An infinite flat honeycomb sheet of TlAs, with a cell of 8.4 bohr and model ions

The sheet has two axes of 8.4 bohr at 120°, and each cell holds Tl at (1/3, 2/3, 0) and As at (2/3, 1/3, 0), given as two fractions of those axes and a height z in bohr. The atoms are clamped model ions, with Z = 3, r_c = 1.15 for Tl, and Z = 5, r_c = 0.9 for As. They repel as point charges, and attract an electron by −Z[erf(2r/r_c + 2) + erf(2r/r_c − 2)]/2r. Electrons, N = 8 per cell, move in all of three-dimensional space with kinetic energy p²/2 and repulsion 1/r (atomic units). Bound the ground-state energy per cell, e, in the limit of large periodic supercells.

Bounds are rounded outwards (lower ones down, upper ones up). Gaps and percentages come from the printed numbers.

From below. Replace the repulsion by erf(r/s)/r with s = 1.8, which is smaller and has a positive Fourier transform. Its energy then lies above its tangent at any reference charge (Onsager). Neutralize each ion by Gaussian clouds ∝ exp(−r²/w²), with the charges Tl 1.6 (w = 2.6) + 1.4 (w = 2.8); As 2.8 (w = 1.8) + 2.2 (w = 1.7). The electrons become independent, and a cloud of charge q adds q erf(r/√(w² + s²))/r to its ion's potential, which makes it short-ranged:

r | 0.5 | 1 | 2 | 3 | 5
Tl | 0.71 | −0.055 | −0.55 | −0.19 | −0.018
As | 1.2 | −0.99 | −0.65 | −0.15 | −0.0050

The constants per cell are −N/(s√π) = −2.508 for the electrons' self-energy, −5.804 for the clouds', and 0.601 from the leftover repulsions Σqq′ erfc(d/√(w² + w′² + s²))/d between sites at distance d. They come from these pairs, at unrounded d:

pair | d | number per cell | energy
Tl–As | 4.850 | 3 | 0.583
Tl–Tl | 8.400 | 3 | 0.016
others | – | – | 0.002

Neumann walls can only lower the levels, so cut space at a centred slab of thickness 12. Outside it the potential exceeds −0.0052, so nothing there lies below the Fermi level, −0.114. Each screened ion's potential is negative from the walls on, so adding its mirror images lowers the potential inside and makes it periodic. Those bands are certified with 1911 cosine and plane waves, where a Schur complement for the others costs 0.0018, and on 81 k-points, where concavity in k costs 0.012. With both allowances they sum to at least −2.236, and the occupied ones, with all but the farthest waves' part of that complement, are:

band | parity | near k = 0 | sampled range | electrons | energy
1 | even in z | −0.535 | −0.535 to −0.516 | 2 | −1.045
2 | even in z | −0.167 | −0.289 to −0.167 | 2 | −0.530
3 | even in z | −0.167 | −0.223 to −0.167 | 2 | −0.388
4 | odd in z | −0.155 | −0.155 to −0.114 | 1.98 | −0.257
5 | even in z | −0.132 | −0.132 to 0.034 | 0.02 | −0.003
The energies total −2.223. Concavity, the farthest waves and rounding take off another 0.013.

From above. Take Bloch orbitals that vanish on the walls (1772 waves, periodic parts frozen around each of 25 k-points). Confining the electric field to the slab can only raise its energy (Thomson), which bounds the electrostatics by an Ewald sum over mirror images, whose cores only repel. The freezing damps exchange at separation r by no more than a factor 1 − (r/20)², and what lies beyond is negative and dropped.

trial state | kinetic | ions and Hartree ≤ | exchange ≤ | e ≤ | time
unpolarized | 2.721 | −8.772 | −1.928 | −7.97 | 6 s

The lower bound depends on the clouds as follows, each with its own s. The sums list the three constants in the order above, and gaps are relative to the trial state's exchange energy.

clouds | s | constants + bands | e ≥ | gap to −7.97, over 1.928 | time
points (w = 0) | 2.6 | −1.736 − 7.378 + 0.077 − 1.887 | −10.93 | 154% | 3 s
Tl 3 (w = 2.7); As 5 (w = 1.8) | 1.8 | −2.508 − 5.727 + 0.617 − 2.332 | −9.95 | 103% | 3 s
Tl 1.6 (w = 2.6) + 1.4 (w = 2.8); As 2.8 (w = 1.8) + 2.2 (w = 1.7) | 1.8 | −2.508 − 5.804 + 0.601 − 2.236 | −9.95 | 103% | 3 s

At fixed clouds, s trades two losses, measured here in the best trial state: the dropped repulsion erfc(r/s)/r, mirror images included, and the energy of the density's fluctuations about its mean.

s | dropped repulsion | fluctuations | constants + bands | e ≥
0.81 | 0.163 | 3.78 | −5.572 − 6.705 + 0.368 − 0.520 | −12.43
1.3 | 0.424 | 1.85 | −3.472 − 6.294 + 0.458 − 1.081 | −10.39
1.8 | 0.810 | 1.06 | −2.508 − 5.804 + 0.601 − 2.236 | −9.95
2.2 | 1.19 | 0.738 | −2.052 − 5.406 + 0.756 − 3.396 | −10.10
2.7 | 1.73 | 0.500 | −1.672 − 4.932 + 1.002 − 4.976 | −10.58

The walls can also be moved in. The spreads are the electrons' uncertified rms z.

slab | potential outside ≥ | e ≥ (Neumann) | spread | e ≤ (Dirichlet) | spread
7 | −0.19 | −10.15 | some at the floor | −7.72 | 1.27
10 | −0.023 | −9.97 | 1.52 | −7.95 | 1.46
12 | −0.0052 | −9.95 | 1.50 | −7.97 | 1.52

So −9.95 ≤ e ≤ −7.97, a gap of 0.248 per electron. Per cell it is 103% of the trial exchange energy and 25% of the upper bound's size. Narrowing the slab to 7 costs 0.20 below and 0.25 above, and there the proved floor outside, which is not sharp, limits the Fermi level. At s = 1.8 the two losses make up 40.9% and 53.5% of the gap, and the band sum's allowances 0.7%, which leaves 4.9% for the rest.